Certified correlations of the spin-(½, 1) Heisenberg chain with single-ion anisotropy

Each cell n ∈ ℤ has spins aₙ and bₙ of lengths ½ and 1 (ħ = 1), and

H = Σₙ [aₙ·bₙ + bₙ·aₙ₊₁ + (bᶻₙ)²].

Bound the mean of O = aᶻₙaᶻₙ₊₁, averaged over n, in every ground state, and then other correlations.

Bounds, including those on probabilities, are rounded outwards (lower ones down, upper ones up). Widths and probabilities come from the printed bounds.

The spectrum of O runs from −0.25 to 0.25. A matrix-product state of bond dimension χ = 48 has energy at most U = −1.0126 per cell. A ground state of H is a trial state for H + tΣₙO, so if that operator's energy is at least L(t), then t⟨O⟩ ≥ L(t) − U.

For t = 2, that operator is the sum of the translates of

K = 0.25 a₁·b₁ + 0.75 a₂·b₂ + 0.75 b₁·a₂ + 0.25 b₂·a₃ + 0.5 (bᶻ₁)² + 0.5 (bᶻ₂)² + aᶻ₁aᶻ₂ + aᶻ₂aᶻ₃.

The sectors of K begin at −1.1312 for total Sᶻ = ±½, −0.865 for ±3/2, −0.313 for ±5/2 and 2.5 for ±7/2. So ⟨O⟩ ≥ (−1.132 + 1.0126)/2 ≥ −0.060.

For t = −2, take

K = 0.25 a₁·b₁ + 0.75 a₂·b₂ + 0.75 b₁·a₂ + 0.25 b₂·a₃ + 0.5 (bᶻ₁)² + 0.5 (bᶻ₂)² − aᶻ₁aᶻ₂ − aᶻ₂aᶻ₃.

The sectors of K begin at −1.1682 for total Sᶻ = ±½, −0.948 for ±3/2, −0.052 for ±5/2 and 1.5 for ±7/2. So ⟨O⟩ ≤ (−1.169 + 1.0126)/(−2) ≤ 0.079.

Averaged over translations, any state's density matrix on the consecutive sites b₁, a₂, b₂, a₃, b₃, a₄, b₄ (written b₁…b₄) has equal marginals on its first and last five spins. Minimizing the energy over all such matrices, at round values of t picked with hindsight from the optimization below, gives:

t | L(t) | ⟨O⟩
−2 | −1.120 | ≤ 0.054
−1 | −1.062 | ≤ 0.050
−0.5 | −1.047 | ≤ 0.069
0.5 | −1.040 | ≥ −0.055
1 | −1.048 | ≥ −0.036
2 | −1.091 | ≥ −0.040

With t optimized for each side, and shown rounded, the interval closes as follows. Each row rests on separate certificates, which are not printed. Widths are fractions of the operator's spectral range.

best cluster tried of each length, by L(0) | L(0) | best t (lower, upper) | ⟨O⟩ | width | time
a₁…b₂ | −1.125 | 2.1, −2.26 | −0.098 to 0.120 | 44% | 0.1 s
a₁…a₃ | −1.075 | 1.761, −1.77 | −0.058 to 0.077 | 27% | 0.2 s
a₁…b₃ | −1.050 | 1.48, −1.389 | −0.039 to 0.056 | 19% | 0.4 s
b₁…b₄ | −1.039 | 1.26, −1.25 | −0.034 to 0.048 | 16% | 4 s

Without any U, b₁…b₄ allows −0.25 to 0.25; with U = −0.618 (χ = 1), −0.173 to 0.186; with U = −0.982 (χ = 2), −0.054 to 0.069; with U = −1.0074 (χ = 4), −0.038 to 0.052.

The same method bounds other means. The last two columns, from the density matrix that gives L(0) and from the trial state, are uncertified.

operator | spectral range | proved on b₁…b₄ | width | at L(0) | trial state
aₙ·bₙ | 1.5 | −0.793 to −0.572 | 15% | −0.689 | −0.680
(bᶻₙ)² | 1 | 0.258 to 0.428 | 17% | 0.340 | 0.347
aᶻₙbᶻₙ | 1 | −0.172 to −0.083 | 8.9% | −0.128 | −0.128
aˣₙbˣₙ + aʸₙbʸₙ | 1.414 | −0.630 to −0.474 | 11% | −0.561 | −0.552
aᶻₙaᶻₙ₊₁ | 0.5 | −0.034 to 0.048 | 16% | 0.007 | 0.008
aˣₙaˣₙ₊₁ + aʸₙaʸₙ₊₁ | 1 | 0.135 to 0.238 | 10% | 0.190 | 0.179
bᶻₙbᶻₙ₊₁ | 2 | −0.075 to 0.033 | 5.4% | −0.021 | −0.007
bˣₙbˣₙ₊₁ + bʸₙbʸₙ₊₁ | 2.828 | 0.585 to 0.939 | 13% | 0.786 | 0.736
aᶻₙbᶻₙ₊₁ | 1 | −0.061 to 0.051 | 11% | −0.006 | −0.005

These averages over n have consequences. The spins aₙ and bₙ are entangled for at least some n, as −0.572 < −0.5, the limit for separable states. The spin bₙ has z component 0 with mean probability 57.2 to 74.2%. The signs of ⟨aᶻₙaᶻₙ₊₁⟩, ⟨bᶻₙbᶻₙ₊₁⟩ and ⟨aᶻₙbᶻₙ₊₁⟩ stay open.